Barta bounds for the odd (1,2) level of charges 1 and 1 in a plane at R = 15

An electron in ℝ² has H = −½Δ − 1/r_A − 1/r_B in atomic units, with A and B fixed 15 apart. With ξ = (r_A+r_B)/15 and η = (r_B−r_A)/15, the odd (1,2) state is y f(ξ)g(η), y being the coordinate across the axis, where f has one node and g has 2 nodes. We enclose its energy E without any integral.

Bounds are rounded outwards (lower ones down, upper ones up). Gaps come from the printed bounds.

For E = −(2/225)p², 2r_Ar_B(H−E) acts on fg as the sum of
X = −(ξ²−1)∂² − 3ξ∂ + p²(ξ²−1) − 30ξ and Y = −(1−η²)∂² + 3η∂ + p²(1−η²).
X's second eigenvalue α and Y's third β grow with p and cancel at this level, so α + β ≥ 0 at some p proves E ≥ −(2/225)p². Barta's inequality, applied between the nodes, keeps them within the ranges of Xf/f and Yg/g for trial functions with the right numbers of nodes. These ratios have poles unless Xf and Yg vanish at the nodes.

From below, take p = 3.405, t = (ξ−1)/(ξ+1) in [0,1), and f = (ξ+1)^(2.91) e^(−3.405ξ)h(t). Then Xf/f has the term (6.81×4.41 − 30)ξ ≥ 0.0321, and the rest is −24.1821 − 9.9231t − [t(1−t)²h″ + (1.5 − 9.8t − 5.32t²)h′]/h. Put h = (t−0.148)exp(∫v dt) with v ≈ 0.3115, which makes Xf vanish at 0.148. That makes the rest
−14.5142 − 0.4938t + 1.2282t² − 0.0970t³,
whose turning and end values are −14.5142 at t = 0, −14.5646 at 0.21 and −13.8768 at 1. Adding the ξ term's 0.0321, α ≥ −14.533.
Put g = (η+0.66)(η−0.66)exp(∫v dη) with v = ℓ + (η+0.66)(η−0.66)(−0.23η), where ℓ ≈ 1.5098η has the least degree that makes Yg vanish at −0.66 and 0.66. Then Yg/g = 11.5940 − 11.5940η² − (1−η²)(1.6100 + 1.9022η² − 0.7406η⁴ + 0.0529η⁶) + 3η(1.6100η − 0.23η³) − (−4.5914 − 6.9594η² + 0.92η⁴), the last bracket coming from differentiating the factor (η+0.66)(η−0.66). That is
14.5754 − 0.0967η² + 1.0328η⁴ − 0.7935η⁶ + 0.0529η⁸,
whose turning and end values are 14.5754 at η = 0, 14.5730 at ±0.22, 14.7812 at ±0.95 and 14.7709 at ±1. So β ≥ 14.573, α + β ≥ 0.04, and E ≥ −(2/225)(3.405)² ≥ −0.10306. Here and below, coefficients are shown rounded, but each step and value uses the exact ones.

From above, take p = 3.386, and f = (ξ+1)^(2.93) e^(−3.386ξ)h(t). Then Xf/f has the term (6.772×4.43 − 30)ξ ≤ −0.00004, and the rest is −24.2370 − 10.0499t − [t(1−t)²h″ + (1.5 − 9.684t − 5.36t²)h′]/h. Put h = (t−0.14887)exp(∫v dt) with v ≈ 0.2802, which makes Xf vanish at 0.14887. That makes the rest
−14.5814 − 1.0169t + 1.0987t² − 0.0785t³,
whose turning and end values are −14.5814 at t = 0, −14.8252 at 0.49 and −14.5782 at 1. Adding the ξ term's −0.00004, α ≤ −14.578.
Put g = (η+0.6551)(η−0.6551)exp(∫v dη) with v = ℓ + (η+0.6551)(η−0.6551)(−0.2073η), where ℓ ≈ 1.4626η has the least degree that makes Yg vanish at −0.6551 and 0.6551. Then Yg/g = 11.4650 − 11.4650η² − (1−η²)(1.5516 + 1.7855η² − 0.6433η⁴ + 0.0430η⁶) + 3η(1.5516η − 0.2073η³) − (−4.6603 − 6.6796η² + 0.8292η⁴)
= 14.5737 − 0.3645η² + 0.9777η⁴ − 0.6863η⁶ + 0.0430η⁸,
whose turning and end values are 14.5737 at η = 0, 14.5331 at ±0.50, 14.5745 at ±0.88 and 14.5436 at ±1. So β ≤ 14.575, α + β ≤ −0.003, and E ≤ −(2/225)(3.386)² ≤ −0.10191.

At p = 3.405, α's floor −14.533 becomes −21.35 with the node 0.148 at 0.138 and −15.87 with the node 0.148 at 0.158. At p = 3.405, β's floor 14.573 becomes 12.25 with the node ±0.66 at ±0.61, 13.41 with the node ±0.66 at ±0.71 and 14.32 without the coefficient −0.23. Without (ξ+1)^(2.91), Xf/f would fall like −19.785ξ and give no bound.

Tuning p, the nodes and the polynomials in the two exponents, of the listed degrees in t and η, gives these bounds on E. It starts from a fit to the finite-difference results below. The slack is how far the floors lie under α and β at the true p.
degrees | lower | upper | gap/(−E) | slack under α, β | time
1, 2 | −0.1038 | −0.1013 | 2.4% | 0.03, 0.3 | 0.1 s
1, 4 | −0.10266 | −0.10193 | 0.71% | 0.03, 0.02 | 0.1 s
2, 6 | −0.102501 | −0.102472 | 0.028% | 0.004, 0.0008 | 0.1 s
2, 8 | −0.102499 | −0.102478 | 0.020% | 0.004, 9×10⁻⁵ | 0.1 s
3, 10 | −0.10248198 | −0.10248133 | 0.00063% | 2×10⁻⁵, 8×10⁻⁶ | 0.2 s
4, 14 | −0.102481867 | −0.102481847 | 2.0×10⁻⁵% | 4×10⁻⁶, <10⁻⁶ | 0.2 s

Finite differences, uncertified, give E ≈ −0.102482 and α = −β ≈ −14.60, with f vanishing at t ≈ 0.149 and g vanishing at η ≈ ±0.656.